Moment bounds for a dimer of e_g ions with five electrons

The cluster has four orbitals and five electrons, with model parameters in eV:
- ion A: orbitals z² and x²−y² at ε = 0, with z² raised by 1; U = 5, J = 0.8
- ion B: orbitals z² and x²−y² at ε = −1, with z² raised by 1; U = 5, J = 0.8
Each atom has Σ εᵢnᵢ + U Σ nᵢ↑nᵢ↓, plus Kanamori's (U − 5J/2)nᵢnⱼ − 2J Sᵢ·Sⱼ + J(c†ᵢ↑c†ᵢ↓cⱼ↓cⱼ↑ + h.c.) for each pair of its orbitals. The hopping −t Σσ (c†ᵢσ cⱼσ + h.c.) has t = 0.8 for A(z²)–B(z²); t = 0.4 for A(x²−y²)–B(x²−y²).

E(S) is this finite model's lowest energy with total spin S, measured from 12.6 eV, the rounded minimum without hopping. Do high-degree operators on single atoms or bilinears between atoms give the better lower bound?

Bounds are rounded outwards (lower ones down, upper ones up). Gaps and percentages come from the printed numbers, and those marked ≤ are rounded up.

Writing n(s) for n electrons with spin s, the interacting atoms have these lowest energies at and near their fillings:
- A: 1(1/2) at 0; 2(0) at 4.719; 2(1) at 3.6; 3(1/2) at 12
- B: 2(0) at 2.719; 2(1) at 1.6; 3(1/2) at 9; 4(0) at 20

Without hopping, a lowest state has 2(1) on A and 3(1/2) on B, at 3.6 + 9. With it, numerical eigenvectors give E(1/2) ≤ −0.52115 and E(3/2) ≤ −0.14031. For certified lower bounds we minimize ⟨H⟩ over symmetric moments that make ⟨X†Y⟩ positive semidefinite for X and Y in one list for the whole cluster, in a state annihilated by Σnᵢ − 5, by the total Sᶻ − S and S⁺, and by operators that lead to an impossible sector. The list always has 1, c, c† and the bilinears within each atom.

One route adds the bilinears between atoms, which gives the D, Q and G conditions. The other makes each interacting atom's density matrix positive, and adds the spin-½ parts of its cubic operators c†cc and quintic ones c†c†ccc, with adjoints, in which just one orbital, a hopping one, appears an odd number of times. For example, with A's orbitals numbered in order, the commutator of c₁↑ with that atom's energy is c₁↑ + 5n₁↓c₁↑ + 2.6n₂↑c₁↑ + 3.4n₂↓c₁↑ − 0.8S⁻₂c₁↓ + 0.8c†₁↓c₂↓c₂↑. Spin dressing adds Sᶻc↑ + S⁻c↓, with an ion's spin and another atom's hopping electron.

constraints | moments for each S | seconds | E(1/2) ≥ | E(3/2) ≥ | gap/|E(1/2)|
atomic density matrices | 80, 80 | 0.2 | −1.597 | −0.14032 | 206%
those + cubic | 176, 176 | 0.7 | −0.645 | −0.14032 | 24%
those + cubic + quintic | 400, 400 | 1.8 | −0.5922 | −0.14032 | 14%
DQG | 110, 110 | 0.2 | −0.5949 | −0.14032 | 14%
DQG + atomic density matrices | 120, 120 | 0.4 | −0.5809 | −0.14032 | 11%
both routes | 408, 408 | 2.0 | −0.52117 | −0.14032 | ≤0.01%
both + spin dressing | 456, 456 | 2.8 | −0.52116 | −0.14032 | ≤0.01%

For the doublet, which hopping takes down to −0.521 eV, the two routes do about equally well. The trial states put the quartet 380.84 meV above the doublet, and the table proves at least 380.83 meV. These are some uncertified optimal moments for S = 1/2, each rounded on its own, where a hop is Σσ (c†c + h.c.).

mean of | first row | with cubic | DQG | last row | trial state, symmetrized
electrons in A(z²) | 1.000 | 1.016 | 1.038 | 1.033 | 1.033
electrons in A(x²−y²) | 1.213 | 1.192 | 1.196 | 1.100 | 1.100
electrons in B(z²) | 1.029 | 1.026 | 0.978 | 0.969 | 0.969
electrons in B(x²−y²) | 1.758 | 1.766 | 1.788 | 1.897 | 1.897
spin squared on A | 1.662 | 1.608 | 1.558 | 1.723 | 1.723
spin squared on B | 1.016 | 0.894 | 0.836 | 0.761 | 0.761
hop A(z²)–B(z²) | 1.937 | 1.056 | 1.056 | 1.042 | 1.042
hop A(x²−y²)–B(x²−y²) | 0.867 | 0.818 | 0.564 | 0.515 | 0.515
spin product of A and B | −0.964 | −0.876 | −0.822 | −0.867 | −0.867

Scaling every hopping changes the comparison as follows, leaving out S = 3/2 (within 1 meV throughout).

S | factor | E(S) ≤ | with cubic | gap | DQG | gap
1/2 | 0.25 | −0.0318 | −0.0409 | 29% | −0.0699 | 120%
1/2 | 0.5 | −0.1286 | −0.1684 | 31% | −0.1756 | 37%
1/2 | 2 | −1.8964 | −2.058 | 8.5% | −1.9588 | 3.3%
1/2 | 4 | −5.4161 | −5.5017 | 1.6% | −5.4380 | 0.40%